Moment hierarchy for a compass–Γ-type model on a four-coordinated tetragonal net, K = (1, 1), Γ = 0.2

Spins 1/2 with Pauli matrices σ = (X, Y, Z) sit on an infinite four-coordinated tetragonal net. Its 3D cell has four sites (A1 to A4), and A3(0,1,2) is A3 shifted by (0,1,2) cells. Each cell's eight bonds form two symmetry classes:
class 1, K₁ = 1: x-bonds A1–A3(0,1,2), A1–A4(−1,1,0), A2–A3, A2–A4(−1,0,1) (making chains)
class 2, K₂ = 1: y-bonds A1–A2, A1–A2(0,0,1); z-bonds A3–A4, A3–A4(0,0,−1) (making chains)
H = Σ K σᵞᵢσᵞⱼ + Γ Σ (σᵅᵢσᵝⱼ + σᵝᵢσᵅⱼ) counts each bond once, with Γ = 0.2. Here γ is the bond's own axis, and α and β are the other two. Bound the ground-state energy per site, e.

Bounds and proved ranges are rounded outwards (lower ends down, upper ends up), and a tiny safety margin can shift even round values. Gaps and percentages come from the printed numbers.

Let k₁, k₂ be the means of ⟨σᵞσᵞ⟩ over each class and g₁, g₂ those of ⟨σᵅσᵝ + σᵝσᵅ⟩ over each class. Then e = k₁ + k₂ + 0.2 g₁ + 0.2 g₂. A symmetry that permutes the bonds' axes permutes X, Y and Z with them, by a rotation that includes time reversal if the permutation is odd. One bond is diagonal in Bell states, with levels −1, −1, 0.6, 1.4. Term by term, e ≥ −2 × 1 = −2.0000.

Any state bounds e from above. These repeat a unit along the given cell vectors, perhaps with commuting or disjoint gates on top, so that interval arithmetic can evaluate them on the infinite lattice.
optimized unit | repeated by | e ≤
eight unentangled spins | (1,1,0) (1,−1,0) (0,0,1) | −1.2 + 10⁻⁶
eight spins with 16 commuting gates exp(−iθSᶻSᶻ), one a bond, in local axes | (1,1,0) (1,−1,0) (0,0,1) | −1.2714
one 16-site cluster | (1,1,0) (1,−1,1) (0,0,2) | −1.2423
one 16-site cluster joined by four 4-site gates | (1,1,0) (1,−1,1) (0,0,2) | −1.2712

The matrix ⟨P†Q⟩ over any list of operators is positive semidefinite in every state. A ground state averaged over symmetries keeps its energy, so entries can be equated under translations and 8 point operations, and many vanish or coincide by spin symmetries and time reversal. Optimizing over the remaining entries, or moments, is a semidefinite program, whose dual certificate is verified in interval arithmetic. The list is centred on A1, with 1 included, and reach is the sum of an operator's sites' distances from the centre, in bonds. For example, with A1, A4(−1,1,0), A2, A3(0,1,2) as sites 0 to 3, the matrix's real part includes
P \ Q | X₀ | X₁ | X₃ | iZ₀Z₁ | iZ₀Z₃
X₀ | 1 | k₁ | k₁ | ⟨Y₀Z₁⟩ | ⟨Y₀Z₁⟩
X₁ | k₁ | 1 | ⟨X₁X₃⟩ | ⟨Z₀Y₁⟩ | 0
X₃ | k₁ | ⟨X₁X₃⟩ | 1 | 0 | ⟨Z₀Y₁⟩
iZ₀Z₁ | ⟨Y₀Z₁⟩ | ⟨Z₀Y₁⟩ | 0 | 1 | ⟨Z₁Z₃⟩
iZ₀Z₃ | ⟨Y₀Z₁⟩ | 0 | ⟨Z₀Y₁⟩ | ⟨Z₁Z₃⟩ | 1

rung | operators added (how many) | moments | e ≥ | relative gap to −1.2714 | uncertified k₁, k₂, g₁, g₂ | seconds
1 | X, Y, Z to reach 1 (15); H's own bond strings to reach 1 (12) | 17 | −1.4584 | 15% | −0.65, −0.73, −0.28, −0.11 | <0.1
2 | X, Y, Z to reach 2 (51) | 113 | −1.4584 | 15% | −0.65, −0.73, −0.28, −0.11 | <0.1
3 | other Pauli strings on bonds to reach 1 (24) | 113 | −1.3483 | 6.0% | −0.47, −0.76, −0.49, −0.10 | <0.1
4 | products of spins two steps apart to reach 2 (162) | 758 | −1.3305 | 4.6% | −0.44, −0.78, −0.49, −0.06 | 0.3
5 | three-spin products to reach 2 (162) | 758 | −1.3212 | 3.9% | −0.46, −0.76, −0.46, −0.06 | 0.3
6 | H's own bond strings to reach 3 (48); other Pauli strings on bonds to reach 3 (96); three-spin products to reach 3 (486) | 2783 | −1.2969 | 2.0% | −0.34, −0.82, −0.61, −0.05 | 8
Three-spin products live on connected triples.

Starting from rung 5's −1.3212, each group of operators is either dropped or extended by one shell, and the extensions' gains were used to choose rung 6:
operators | e ≥ if dropped | next reach (how many) | moments | e ≥ if extended
X, Y, Z | −1.3212 | 3 (141) | 2899 | −1.3044
H's own bond strings | −1.3212 | 3 (48) | 1640 | −1.3176
other Pauli strings on bonds | −1.3212 | 3 (96) | 1937 | −1.3040
products of spins two steps apart | −1.3440 | not run | – | –
three-spin products | −1.3305 | 3 (486) | 2783 | −1.2971
Dropping products of spins two steps apart costs most, 0.0228 or 46% of that rung's gap. Of the extensions that were run, that of three-spin products gains most, 0.0241 or 48% of that rung's gap. Adding other Pauli strings on bonds gained 0.1101 at first, but none of that is lost by dropping them now.

Rung 6 raises the −2.0000 found by hand to −1.2969, with a separate certificate that isn't printed. So −1.2969 ≤ e ≤ −1.2714, which is 0.0714 to 0.0969 below the unentangled state's −1.2. Diagonalizing 16 sites with periods (1,1,0) (1,−1,0) (0,0,2) gives an uncertified −1.2795. Minimizing and maximizing a mean under rung 5 and e ≤ −1.2714 bounds it too.
symmetry-averaged mean | rung 6, uncertified | best trial state | proved range
k₁ | −0.343 | −0.175 | −0.787 to −0.126
k₂ | −0.821 | −0.938 | −0.972 to −0.426
g₁ | −0.614 | −0.793 | not run
g₂ | −0.051 | 0.000 | −0.327 to 0.117

At other values of Γ, rung 5 and a state with commuting gates, its repeating unit and angles chosen afresh for each row, give these bounds, beside the rung's uncertified means:
Γ | e ≥ | e ≤ | relative gap | k₁ | k₂ | g₁ | g₂
−0.4 | −1.4573 | −1.4371 | 1.4% | −0.25 | −0.89 | 0.73 | 0.05
−0.2 | −1.3212 | −1.2714 | 3.9% | −0.46 | −0.76 | 0.46 | 0.06
0 | −1.2670 | −1.1211 | 13% | −0.63 | −0.63 | 0.00 | 0.00
0.4 | −1.4573 | −1.4371 | 1.4% | −0.25 | −0.89 | −0.73 | −0.05
0.6 | −1.6242 | −1.6153 | 0.55% | −0.14 | −0.95 | −0.85 | −0.03
1 | −2.0001 | −1.9999 | 0.010% | −0.33 | −0.33 | −0.67 | −0.67